A particle in a floor plan of twelve rectangles

· A B · ·
· C D E ·
F G H I J
· K L · ·

The columns are 2, 1, 2, 2 and 2 wide, and the rows, from the top, 4, 1, 2 and 1 high. Bound the lowest eigenvalue λ of the continuum −∇² in the lettered region, with ψ = 0 on its walls. How much does λ rise when one rectangle is removed?

Bounds, including those on each rise, are rounded outwards (lower ones down, upper ones up). Gaps and rises come from the printed bounds.

Enlarging the region lowers λ, so the enclosing 9×8 box gives λ ≥ π²(1/81 + 1/64) ≥ 0.2760. Rounding it into a disc of the same area 38 also lowers it (Faber–Krahn), so λ ≥ 2.4048²π/38 ≥ 0.4781. Along a wall-to-wall chord of length ℓ, the kinetic energy is at least π²/ℓ² per unit probability. Summed over the axis-parallel chords through a point, 1/ℓ² is 1/81 + 1/64 = 145/5184 in G and H; 1/64 + 1/25 = 89/1600 in C and D; 1/81 + 1/9 = 10/81 in I; 1/64 + 1/9 = 73/576 in A, B, K and L; 1/25 + 1/9 = 34/225 in E; 1/81 + 1/4 = 85/324 in F and J. So λ ≥ 145π²/5184 ≥ 0.2760.

The inscribed 3×8 rectangle ABCDGHKL gives λ ≤ 73π²/576 ≤ 1.251. A better trial state mixes the normalized ground states of three rectangles, each extended by zero: u₁ on ABCDGHKL (3×8, level 1.251), u₂ on CDEGHI (5×3, level 1.492) and u₃ on FGHIJ (9×2, level 2.590). Where they overlap, (∫uᵢuⱼ, ∫∇uᵢ·∇uⱼ) is (0.459, 0.253) for u₁u₂; (0.298, 0.0825) for u₁u₃; (0.714, 0.872) for u₂u₃. These are rounded to the safe side, and ψ = 10u₁ + 6u₂ + u₃ has ∫ψ² ≥ 206.608 and ∫|∇ψ|² ≤ 223.876, so λ ≤ 1.084.

Hersch's method gives each shared edge its own number p, and adds p∫ψ² over that edge to the energy on one side and −p∫ψ² on the other, which changes nothing in total. Each rectangle then separates into intervals with these Robin coefficients at their ends (∞ at walls), and λ is at least the lowest rectangle's level. The table gives each interval's two coefficients and its ground state, with rounded constants and coordinates measured within the rectangle, and adds up the exact levels, each rounded down.

rectangle | x ends: ground state | y ends: ground state | level ≥
A | (∞, −0.7): sin(0.921x) | (−0.3, ∞): sinh(0.198(4−y)) | 0.847 − 0.040 = 0.807
B | (0.7, ∞): sin(1.07(2−x)) | (−0.6, ∞): sinh(0.589(4−y)) | 1.153 − 0.348 = 0.805
C | (∞, −0.6): sin(1.05x) | (−0.4, 0.3): cosh(0.477(1−y) + 0.74) | 1.108 − 0.228 = 0.880
D | (0.6, 0.8): cos(0.748x − 0.68) | (−0.2, 0.6): cos(0.497y + 0.38) | 0.559 + 0.246 = 0.805
E | (−0.8, ∞): sinh(0.713(2−x)) | (−0.5, ∞): sin(1.17(1−y)) | −0.508 + 1.358 = 0.850
F | (∞, −1.3): sinh(1.28x) | (∞, ∞): sin(πy/2) | −1.651 + 2.467 = 0.816
G | (1.3, −0.4): sin(0.539x + 0.39) | (1.1, 0.4): cos(0.738y − 0.98) | 0.290 + 0.544 = 0.834
H | (0.4, 0.5): cos(0.623x − 0.57) | (1, 0.2): sin(0.648y + 0.57) | 0.388 + 0.419 = 0.807
I | (−0.5, 1.3): sinh(0.407(2−x) + 0.32) | (∞, 0.5): sin(1.01y) | −0.166 + 1.028 = 0.862
J | (−1.3, ∞): sinh(1.28(2−x)) | (∞, ∞): sin(πy/2) | −1.651 + 2.467 = 0.816
K | (∞, −0.5): sin(1.17x) | (∞, −1.1): sinh(0.553y) | 1.358 − 0.307 = 1.051
L | (0.5, ∞): sin(1.01(2−x)) | (∞, −1): y | 1.028

Hence λ ≥ 0.805, set by B and D. Subdividing tightens this. Each row below uses the optimal p on its grid for the lower bound, and Rayleigh–Ritz with piecewise biquadratic functions for the upper one. Graded parts grow as 1:3:5:… from both ends.

parts per side | numbers p | functions | lower | upper | gap/upper | time
1 | 15 | 31 | 0.826 | 0.917 | 9.9% | 9 ms
2 equal | 78 | 157 | 0.851 | 0.906 | 6.1% | 30 ms
4 equal | 348 | 697 | 0.873 | 0.901 | 3.1% | 50 ms
8 equal | 1464 | 2929 | 0.886 | 0.899 | 1.4% | 0.1 s
8 graded | 1464 | 2929 | 0.8912 | 0.8970 | 0.65% | 0.1 s
16 graded | 6000 | 12001 | 0.8951 | 0.8968 | 0.19% | 0.6 s

The certificate's 0.805 closes 78% of the gap between Faber–Krahn's 0.4781 and the upper bound 0.8968.

Removing a rectangle can only raise λ. The same method encloses the new level, here for seven of the rectangles, favouring the well-occupied ones, beside the (uncertified) probability that each held before. Rises are measured from [0.8951, 0.8968].

removed | probability | lower | upper | rise
A | 2.2% | 1.000 | 1.005 | 11% to 13%
B | 10% | 1.103 | 1.107 | 22% to 24%
C | 3.1% | 1.154 | 1.161 | 28% to 30%
D | 19% | 1.635 | 1.643 | 82% to 84%
F | 1.0% | 0.9576 | 0.9600 | 6.7% to 7.3%
G, which cuts off F | 9.3% | 1.234 | 1.240 | 37% to 39%
H | 42% | 1.480 | 1.482 | 65% to 66%